Choosing moments to bound the energy of two tetrahedra that share a corner in the Hubbard model

The seven sites have one orbital each, and the 12 bonds are 1–2–3–4, 5–6–7, 1–3, 1–4, 1–5, 1–6, 1–7, 2–4 and 5–7. The Hamiltonian is H = −t Σ hᵢⱼ + U Σ nᵢ↑nᵢ↓, where hᵢⱼ = Σσ (c†ᵢσ cⱼσ + h.c.) hops along a bond. Here t = 1 and U = 8, so energies are in units of t.

E₀ is the lowest energy of this finite lattice model with seven electrons. Which of nine families of constraints raise a lower bound on it most cheaply?

Bounds are rounded outwards (lower ones down, upper ones up, after a tiny safety margin that can shift even round values). Unless stated otherwise, gaps and percentages come from the printed numbers.

The one-electron levels are −3.646, −2, 1 (four times) and 1.646, so seven free electrons leave an open shell, with three in the four orbitals at 1, at a total of −8.29. With the interaction, the best determinant found gives E₀ ≤ −1.939, and a Lanczos vector of spin 1/2 over 1225 determinants gives E₀ ≤ −2.481. Their difference, 0.542, serves as the correlation energy.

A ground state chosen with total Sᶻ = ½ makes the matrix ⟨A†B⟩ positive semidefinite for A, B in any list of operators, and has ⟨A†(Σnᵢ − 7)⟩ = ⟨A†(Sᶻ − ½)⟩ = 0, so the least ⟨H⟩ under these conditions is a lower bound. The first list has 1, cᵢσ, nᵢ, nᵢ↑nᵢ↓, cᵢ↑cᵢ↓, the spins Sᵢ and their adjoints. Averaging over the 72 permutations of the sites that preserve H leaves 39 unknown moments, and the bound is −8.001. No state has the optimal moments found. They make site 1 empty, single and double with probabilities p₀ = 0.000, p₁ = 1.000 and p₂ = 0.000, for which Cauchy–Schwarz limits √(⟨h₁₂⟩² + ⟨h₁₃⟩² + ⟨h₁₄⟩² + ⟨h₁₅⟩² + ⟨h₁₆⟩² + ⟨h₁₇⟩²) to √(8p₁)(√p₀ + √p₂) = 0.00, yet they have √(0.667² + 0.667² + 0.667² + 0.667² + 0.667² + 0.667²) = 1.63.

At site 2 the equations of motion are
  [c₂↑, H] = −c₁↑ − c₃↑ − c₄↑ + 8n₂↓c₂↑,
  [n₂↓c₂↑, H] = 8n₂↓c₂↑ − (n₂↓c₁↑ − S⁻₂c₁↓ + c†₁↓c₂↑c₂↓) − (n₂↓c₃↑ − S⁻₂c₃↓ + c†₃↓c₂↑c₂↓) − (n₂↓c₄↑ − S⁻₂c₄↓ + c†₄↓c₂↑c₂↓).
They suggest some of these nine candidates, each taken together with adjoints, spin-rotated images and i ↔ j:
- Hubbard operators: nᵢ↓cᵢ↑ on the 7 sites
- bond hops: c†ᵢσ cⱼσ′ on the 12 bonds
- spin-dressed electrons: Sᶻᵢcⱼ↑ + S⁻ᵢcⱼ↓ on the 12 bonds
- charge-dressed electrons: nᵢcⱼ↑ on the 12 bonds
- spin-3/2 operators: S⁺ᵢcⱼ↓ on the 12 bonds
- distant charge dressings: nᵢcₖ↑ on the 9 pairs i, k two bonds apart
- distant pair dressings: c†ₖ↓cᵢ↑cᵢ↓ on the 9 pairs i, k two bonds apart
- two-site density matrices: ρ ⪰ 0 on the 12 bonds
- stationarity conditions: ⟨[H, A†B]⟩ = 0, true of any eigenstate, for A and B of the form cᵢ↑ or nᵢ↓cᵢ↑

Each round tries every candidate left. The table gives the share of the remaining gap that it closes, and in brackets the moments that it adds. Of those that close at least 2% and a third of the round's largest share, the best per added moment is kept. A row ends when its family is kept. Nothing tried in round 6 reaches 2%, so we stop there. Figures for sets whose bounds aren't printed use unrounded values.

candidate | round 1 | round 2 | round 3 | round 4 | round 5 | round 6
Hubbard operators | 71% (14) | 67% (4)
bond hops | 87% (65) | 73% (59) | 40% (59) | 9% (41) | 1% (36) | 0% (26)
spin-dressed electrons | 0% (60) | 5% (50) | 81% (60)
charge-dressed electrons | 62% (57) | 30% (47) | 3% (53) | 15% (65) | 16% (78)
spin-3/2 operators | 0% (86) | 5% (77) | 5% (87) | 40% (57)
distant charge dressings | 6% (20) | 3% (20) | 0.3% (22) | 0.1% (43) | 0.3% (56) | 0.3% (45)
distant pair dressings | 1% (17) | 0% (17) | 0% (21) | 0% (38) | 0% (47) | 0% (61)
two-site density matrices | 54% (10)
stationarity conditions | 0% (12) | 1% (10) | 1% (10) | 1% (10) | 0.5% (10) | 0.2% (8)

round | added | moments | largest block | seconds for the kept set | E₀ ≥ | gap/correlation energy
1 | two-site density matrices | 49 | 8 | 0.05 | −5.044 | 473%
2 | Hubbard operators | 53 | 8 | 0.05 | −3.334 | 157%
3 | spin-dressed electrons | 113 | 13 | 0.1 | −2.641 | 30%
4 | spin-3/2 operators | 170 | 20 | 0.6 | −2.577 | 18%
5 | charge-dressed electrons | 248 | 26 | 1.7 | −2.562 | 15%

The spin-dressed electrons work together with the Hubbard operators: they raise the bound by 0.135 in round 2, but by 0.693 in round 3. Once the Hubbard operators are in, the gain from bond hops falls from 1.861 to 0.341. Leaving one family out of the final set multiplies its gap by 1.00 (two-site density matrices), 14 (Hubbard operators), 9.9 (spin-dressed electrons), 1.69 (spin-3/2 operators) and 1.19 (charge-dressed electrons).

Here are some uncertified moments of the optima found, beside the symmetry-averaged trial state's. Some spin correlations are left out.

moment | round 1 | round 2 | round 5 | trial state
⟨n₁⟩ | 0.990 | 0.987 | 0.993 | 1.006
⟨n₂⟩ | 1.002 | 1.002 | 1.001 | 0.999
⟨n₁↑n₁↓⟩ | 0.051 | 0.053 | 0.056 | 0.057
⟨n₂↑n₂↓⟩ | 0.050 | 0.041 | 0.036 | 0.033
⟨h₁₂⟩ | 0.639 | 0.500 | 0.383 | 0.343
⟨h₂₃⟩ | 0.671 | 0.454 | 0.409 | 0.411
⟨S₁·S₂⟩ | – | – | −0.149 | −0.148
⟨S₂·S₃⟩ | – | – | −0.220 | −0.229

With the multipliers checked in interval arithmetic, the families kept give −2.562 ≤ E₀ ≤ −2.481. For other values of U, here is the bracket with the first list and Hubbard operators, and the share of it that one more family closes.

U | −8 | −2 | 1 | 2 | 4 | 16
E₀ ≤ | −28.656 | −12.765 | −6.948 | −5.758 | −4.075 | −1.335
E₀ ≥ | −29.928 | −13.328 | −7.452 | −6.748 | −5.667 | −2.484
bond hops | 32% | 55% | 56% | 53% | 56% | 64%
spin-dressed electrons | 14% | 25% | 75% | 73% | 80% | 95%
charge-dressed electrons | 33% | 54% | 24% | 23% | 22% | 13%
spin-3/2 operators | 6% | 3% | 0.1% | 0.1% | 1% | 1%
distant charge dressings | 0.2% | 0.1% | 0% | 0% | 0.1% | <0.1%
distant pair dressings | 1% | 1% | <0.1% | <0.1% | <0.1% | <0.1%
two-site density matrices | 34% | 31% | 41% | 38% | 41% | 52%
stationarity conditions | 4% | 1% | 0% | <0.1% | 0.2% | 0.3%